A Landau-level droplet of ten spin-polarized fermions at L = 89 with Gaussian repulsion: bounds from smaller clusters

Ten spin-polarized fermions in the plane are restricted to one Landau level, with orbitals of angular momentum 0, 1, 2, … and total angular momentum L = 89, which leaves 29,292 states. A pair of relative angular momentum m (odd) has the energy V_m = (3/4)^m, as for a Gaussian potential in the lowest level. Bound the least interaction energy E.

Bounds are rounded outwards (lower ones down, upper ones up), the certificate's constant down, and the first term of each S(x) up. Gaps come from the printed numbers.

The energy is Σ V_m n_m, where n_m ≥ 0 is the mean number of pairs with that m, so conditions on the n_m bound it from below. The m of the 45 pairs sum to 10/2 times the part of L that isn't in the centre of mass, so Σ m n_m ≤ 10·89/2 = 445, a mean m ≤ 89/9. The optimum, on the convex hull of V_m, is n₉ = 25 and n₁₁ = 20, with V₉ ≈ 0.07508 and V₁₁ ≈ 0.04224, so E ≥ 25·0.07508 + 20·0.04224 → 2.72.

The guiding-centre structure factor at wave number √x is a mean square. Averaged over directions, that says S(x) = 5 exp(x/2) + Σ n_m L_m(x) ≥ 0, with Laguerre's L_m. With the first term rounded up, that optimum has S(0.4) ≈ 6.11 + 25·(−0.492) + 20·(−0.445) ≈ −15.1. Imposing it at 19 points up to x = 5 gives 8.23, at n₁ ≈ 2.98, n₃ ≈ 6.49, n₅ ≈ 6.10, n₇ ≈ 12.87, n₁₇ ≈ 6.30 and n₁₉ ≈ 10.25 (rounded afterwards). The rounded certificate is V_m ≥ 0.5086 − 0.0259 m + 0.0278 L_m(0.3) + 0.427 L_m(0.4) + 0.0393 L_m(1.2) + 0.000196 L_m(4) for m = 1, 3, …, 89, so E ≥ 45·0.5086 − 0.0259·445 − 0.0278·5.81 − 0.427·6.11 − 0.0393·9.12 − 0.000196·36.95 ≥ 8.22. The unrounded certificate, which isn't printed, proves the stronger 8.23.

Clusters give another bound. Let e_k(M) be the least energy of k particles with angular momentum M. Any k of the ten have the same energy per pair as the whole, and a mean internal M ≤ 89(k − 1)/9, so the lower convex hull of e_k over all M ≤ 89 bounds that energy. Only M near the mean are listed, but the hull also takes in the others, bounded by diagonalization or by the hull for k − 1.
k = 3, mean M ≤ 178/9: for M = 15 to 24, e₃ ≥ 0.4027, 0.4027, 0.4027, 0.2693, 0.2693, 0.2693, 0.1799, 0.1799, 0.1799, 0.1202. The hull rests on M = 18 and 21, so E ≥ (45/3)·[(11/27)·0.2693 + (16/27)·0.1799] ≥ 3.24.
k = 4, mean M ≤ 89/3: for M = 25 to 34, e₄ ≥ 0.9738, 0.7973, 0.7973, 0.7803, 0.7534, 0.6, 0.6, 0.591, 0.5825, 0.4531. The hull rests on M = 26 and 30, so E ≥ (45/6)·[(1/12)·0.7973 + (11/12)·0.6] ≥ 4.62.

From above, the best single configuration, in the orbitals 0, 5, 7, 8, 9, 10, 11, 12, 13, 14, has n₁, n₃, …, n₁₅ ≈ 5.80, 5.96, 6.16, 4.65, 3.15, 2.78, 3.05, 3.09 and, from all its unrounded n_m, E ≤ 9.46. Diagonalization gives 4.05, 7.04, 6.71, 5.36, 3.95, 3.13, 2.71, 2.42 and E ≤ 8.87.
bound | largest matrix | E ≥ | gap/8.87 | time
pairs | 1 | 2.72 | 69% | –
pairs and S(x) | 1 | 8.23 | 7.2% | 0.1 s
k = 3 | 48 | 3.24 | 63% | 20 ms
k = 4 | 441 | 4.62 | 48% | 0.2 s

For L = 86 to 91, the best of these methods, rerun at each L, put E in [8.62, 9.23], [8.49, 9.07], [8.36, 9.03], [8.23, 8.87], [8.10, 8.72], [7.98, 8.66].